Cutting a C₂₂H₁₆ hydrocarbon with four hexagons into fragments: lower bounds in the Hubbard model

The molecule is C₂₂H₁₆, with the SMILES C=Cc1cc2ccccc2c2c1ccc1cccc(C=C)c12. Its 22 carbons, numbered in that order, have one π orbital each, and the 25 bonds are 1–2–…–21, 3–12, 5–10, 11–22, 15–22 and 19–22. The Hamiltonian is H = −t Σ hᵢⱼ + U Σ nᵢ↑nᵢ↓, where hᵢⱼ = Σσ (c†ᵢσ cⱼσ + h.c.) hops along a bond. Here t = 1 and U = 6, so energies are in units of t.

We bound E₀, the lowest energy of this finite lattice model with 22 π electrons, using interacting pieces of at most six atoms.

Bounds are rounded outwards (lower ones down, upper ones up, after a tiny safety margin that can shift even round values). Gaps and percentages come from the printed numbers.

From above, the best determinant found, which breaks spin symmetry with |n↑ − n↓| up to 0.94, gives −8.020 and a matrix-product state of bond dimension 300 gives E₀ ≤ −10.248, with a hopping energy of −19.0. For a lower bound, put xᵢ = nᵢ − 1 and qᵢ = xᵢ²/2. Since Σxᵢ = 0, the on-site terms equal 6Σqᵢ. If H is cut into pieces, E₀ is at least the sum of their lowest eigenvalues, each taken over all electron numbers N and spins S (Anderson's bound).

Start with the bonds. Each term is shared equally among those of the 25 pieces that contain it. Like pieces share a row.

piece | how many | N, S | energy ≥
−h₁₂ + 6q₁ + 3q₂ | 2 | 2, 0 | −0.7604
−h₂₃ + 3q₂ + 2q₃ | 10 | 2, 0 | −1.1085
−h₃,₁₂ + 2(q₃ + q₁₂) | 7 | 2, 0 | −1.2361
−h₆₇ + 3(q₆ + q₇) | 6 | 2, 0 | −1.0001

So E₀ ≥ −2×0.7604 − 10×1.1085 − 7×1.2361 − 6×1.0001 = −27.2591. The pieces' ground states disagree: ⟨q₂⟩ is 0.063 in {1, 2} but 0.117 in {2, 3} (the trial state has 0.059). Moving a little of a term to the piece where it contributes the higher energy raises the sum.

The next table tunes the shares, then adds a free-electron piece that spans the whole graph (its minimum is −Σ|one-electron levels|), and then lets overlapping pieces trade terms Sᵢ·Sⱼ, xᵢxⱼ and longer hops that cancel in the sum. A piece that lies inside a larger one is dropped. A linking piece is a bond that those rings miss, with its neighbours if that makes at most six.

pieces | how many | atoms in each | equal | tuned | free piece | trades | gap/hopping energy | seconds
bonds | 25 | 2 | −27.26 | −26.91 | −22.26 | −22.26 | 63% | 6.8
stars (an atom and its neighbours) | 20 | 3–4 | −15.58 | −12.84 | −12.84 | −12.72 | 13% | 9.2
connected triples | 36 | 3 | −17.47 | −15.13 | −15.13 | −15.05 | 25% | 18
hexagons with linking pieces | 6 | 5–6 | −13.75 | −13.15 | −13.13 | −13.04 | 15% | 17
connected sets of four | 62 | 4 | −17.14 | −12.50 | −12.50 | −12.12 | 9.9% | 180
bonds with all their neighbours | 23 | 4–6 | −15.12 | −11.92 | −11.92 | −11.59 | 7.1% | 96

For the bonds with all their neighbours, the three steps remove 66%, 0% and 7% of the equal shares' gap. The stars end above the hexagons with linking pieces, although the latter have up to six atoms.

Here is a whole certificate on the hexagons with linking pieces, with the shares from the column “tuned” rounded. A piece's slack is its mean in the trial state less its bound.

piece | copies | N, S | energy ≥ | slack
−(h₁₂ + h₂₃) − 0.5h₃₄ − 0.8h₃,₁₂ + 6(q₁ + q₂) + 5.7q₃ − 0.1q₄ + 1.5q₁₂ | 1 | 4, 0 or 6, 0 | −1.630 | 0.254
−0.5h₃₄ − 0.2h₃,₁₂ − (h₄₅ + h₁₀,₁₁) − 0.6h₅,₁₀ − 0.4h₁₁,₁₂ + 0.3q₃ + 6.1q₄ + 3.4q₅ + 4.3q₁₀ + 3q₁₁ + 1.3q₁₂ | 1 | 6, 0 | −2.103 | 0.832
−(h₅₆ + h₆₇ + h₇₈ + h₈₉ + h₉,₁₀) − 0.4h₅,₁₀ + 2.6q₅ + 6(q₆ + q₇ + q₈ + q₉) + 1.7q₁₀ | 1 | 6, 0 | −2.819 | 0.416
−0.6h₁₁,₁₂ − (h₁₁,₂₂ + h₁₂,₁₃ + h₁₃,₁₄ + h₁₄,₁₅) − 0.7h₁₅,₂₂ + 3q₁₁ + 3.2q₁₂ + 6(q₁₃ + q₁₄) + 3.3q₁₅ + 4.3q₂₂ | 1 | 6, 0 | −2.930 | 0.870
−(h₁₅,₁₆ + h₁₆,₁₇ + h₁₇,₁₈) − 0.3h₁₅,₂₂ − 0.5h₁₈,₁₉ − 0.1h₁₉,₂₂ + 2.7q₁₅ + 6(q₁₆ + q₁₇ + q₁₈) + 0.3q₁₉ + 0.4q₂₂ | 1 | 6, 0 | −1.920 | 0.256
−0.5h₁₈,₁₉ − (h₁₉,₂₀ + h₂₀,₂₁) − 0.9h₁₉,₂₂ + 5.7q₁₉ + 6(q₂₀ + q₂₁) + 1.3q₂₂ | 1 | 5, 1/2 | −1.758 | 0.283

So E₀ ≥ −1.630 − 2.103 − 2.819 − 2.930 − 1.920 − 1.758 = −13.160. The slacks add up to 2.911, which is this certificate's gap up to rounding, and 30% of that lies in the piece on {11, 12, 13, 14, 15, 22}. The best entry in the table of all the cuts gives −11.59 ≤ E₀ ≤ −10.248.